Second-order bounds on the Si1–Si2 midpoint density in disilane

Disilane, H₆Si₂, has the SMILES [SiH3][SiH3], whose order numbers its heavy atoms. The conformer taken has these (x, y, z) in Å and their images under x → −x and (y, z) → (−y, −z): Si1 (0, 0, −1.13), H on Si1 (1.20, 0.69, −1.65), H on Si1 (0, −1.39, −1.65). Ĥ is the Coulomb Hamiltonian of 10 electrons (24 more are frozen) in 9 orbitals: 2au² 6bu² 2bg² 6ag² 7ag² of Hartree–Fock (RHF) in cc-pVDZ, and the span of their 4 most occupied MP2 natural virtuals. Its rounded integrals define a finite-basis problem, not the continuum one. Energies are in Eh, with totals counted from E(RHF) = −581.336 Eh. The Fock levels are 2au −0.503 (59% on H), 6bu −0.502 (59% on H), 2bg −0.471 (68% on H), 6ag −0.470 (68% on H), 7ag −0.413, 7bu 0.247, 3au 0.248, 8ag 0.364 and 8bu 0.379. Percentages are uncertified weights of orbitals on atoms (all H together) and, below, of vectors in excitations i → a of the RHF determinant (only the largest are listed).

ψ is the lowest of 1374 ¹Ag states (in C₂h), and A is the Si1–Si2 midpoint density, the density of all electrons halfway between those nuclei (in a₀⁻³). Operators are projected on these states. Enclose ⟨A⟩ in ψ with a width quadratic in the error of the trial states φ: the normalized Møller–Plesset wavefunctions through a given order. A sharp floor under the second level may be used. Bounds are rounded outwards. Widths are taken from the printed bounds; other table entries, intermediate steps and diagnostics use unrounded values.

As exceptions, shares of the width and ratios quoted in the text come from the printed numbers. The bound s on the sine of φ's angle to ψ is rounded up.

The one-electron matrix of A has the rounded eigenvalues 0 (×8), 0.0592, and the frozen electrons add 0.0275. Filling the unrounded ones from either end with 5 pairs gives A₋ = 0.027 ≤ A ≤ A₊ = 0.146. The second ¹Ag level (62% 6bu → 7bu), rounded down, is β = 0.482. A verified Cholesky factorization of Ĥ − β plus a rank-one term proves that only ψ lies below it (this step needs the whole matrix, and is not timed below). Let E and a be the means in φ, r = (Ĥ − E)φ, σ = ‖r‖ and f = (A − a)φ. By Temple and Eckart, the sine of φ's angle to ψ is at most s = σ/√(σ² + (β − E)²).

For x ⊥ φ, subtracting [Ĥ, |x⟩⟨φ| − |φ⟩⟨x|] from A leaves ⟨A⟩ unchanged since ψ is an eigenstate (the hypervirial theorem). In φ, the mean becomes a′ = a − 2⟨r, x⟩ and the spread ρ = ‖f − Kx‖, where K is Ĥ − E projected off φ. Splitting ψ along and across φ then puts ⟨A⟩ between a′ ∓ 2sρ + s²(A∓ − a′ ∓ 2σ‖x‖), and solving Kx ≈ f removes the term linear in s.

Order 2 has E = −0.0236 and σ = 0.01686, so s = 0.01686/√(0.01686² + 0.5056²) ≈ 0.0334. It has a = 0.109186, ‖f‖ = 0.03803 and ⟨r, f⟩ = 0.000172. On f, K has mean 0.58240 and root mean square 0.59497, so the best multiple is x = (0.58240/0.59497²) f = 1.65 f, with ρ = 0.03803×√(1 − (0.58240/0.59497)²) ≈ 0.00778. With x minimizing ρ among m vectors f, Kf, …:
m | ms | ρ | ‖x‖ | a′ | 2sρ | lower | upper
0 | – | 0.0380 | 0 | 0.109186 | 0.00253 | 0.1065 | 0.1118
1 | 4 | 0.00778 | 0.0626 | 0.108621 | 0.000518 | 0.1080 | 0.1092
2 | 9 | 0.00250 | 0.0669 | 0.108535 | 0.000167 | 0.10827 | 0.10875
4 | 16 | 0.000526 | 0.0677 | 0.108523 | 3.51×10⁻⁵ | 0.10839 | 0.10861
8 | 22 | 2.37×10⁻⁵ | 0.0678 | 0.108516 | 1.58×10⁻⁶ | 0.10842 | 0.10857

At m = 8 the bounds are 0.108516 − 1.58×10⁻⁶ − 0.00111×(0.0815 + 0.0023) and 0.108516 + 1.58×10⁻⁶ + 0.00111×(0.0375 + 0.0023). The two terms in ρ are then 2.1% of the width, against 95% at m = 0. The last x is 96% 7ag → 8ag, and its largest contribution to a′ − a is −0.00041 (7ag → 8ag).

Diagonalization gives 0.1085068, from which these errors are counted. Each row uses the first m within 15% of its best width, and the last column divides its width by 0.00175, the distance from RHF's 0.11026 to the uncertified true 0.10851 (A₋ or A₊ marks a bound no better than that):
φ | dimension | σ | s | error of a | of the last a′ | width at m = 0 | m used | lower | upper | relative width
RHF | 1 | 0.165 | 0.325 | 0.0018 | 0.00054 | 0.063 | 4 | 0.097 | 0.116 | 11
order 1 | 67 | 0.0457 | 0.0905 | 0.0015 | 6.4×10⁻⁵ | 0.016 | 8 | 0.1078 | 0.1090 | 0.69
order 2 | 720 | 0.0169 | 0.0334 | 0.00068 | 8.8×10⁻⁶ | 0.0053 | 8 | 0.10842 | 0.10857 | 0.086
order 3 | 1328 | 0.00667 | 0.0132 | 0.00027 | 1.3×10⁻⁶ | 0.0021 | 8 | 0.108493 | 0.108516 | 0.013
order 4 | 1374 | 0.00270 | 0.00534 | 0.00011 | 2.1×10⁻⁷ | 0.00083 | 8 | 0.1085045 | 0.1085083 | 0.0022
order 6 | 1374 | 0.000457 | 0.000904 | 1.5×10⁻⁵ | <10⁻⁸ | 0.00015 | 16 | 0.1085066 | 0.1085068 | 0.00011

From order 1 to order 6, s falls 100-fold, the plain width 110-fold and the corrected one 6000-fold. The RHF value, 0.11025682, is first excluded by order 1, and order 6 proves that correlation in this space lowers ⟨A⟩ by 0.0017500 to 0.0017503 a₀⁻³. Of the uncertified shift, −0.00175, changes of occupation (chiefly 7ag −0.018, 7bu +0.014, 3au +0.014, 8ag +0.009 and 8bu +0.007) supply −0.00057. The other −0.00118 is off-diagonal, A_pq times the density matrix, with its largest term from 7ag–8ag (2×0.0271×(−0.0217) ≈ −0.0012).

Changing Si1–Si2 from 2.26 Å (moving its two sides rigidly), with new orbitals, order 6 gives:
Si1–Si2 | RHF | range | s | m | ρ | a′ | lower | upper
2.00 Å | 0.1445 | [0.047, 0.188] | 0.0012 | 16 | 2.6×10⁻⁸ | 0.1424846 | 0.1424844 | 0.1424847
2.60 Å | 0.0735 | [0.0119, 0.0972] | 0.00061 | 16 | 1.9×10⁻⁸ | 0.0722096 | 0.0722096 | 0.0722097

So ⟨A⟩ falls at each step from 2.00 Å to 2.60 Å.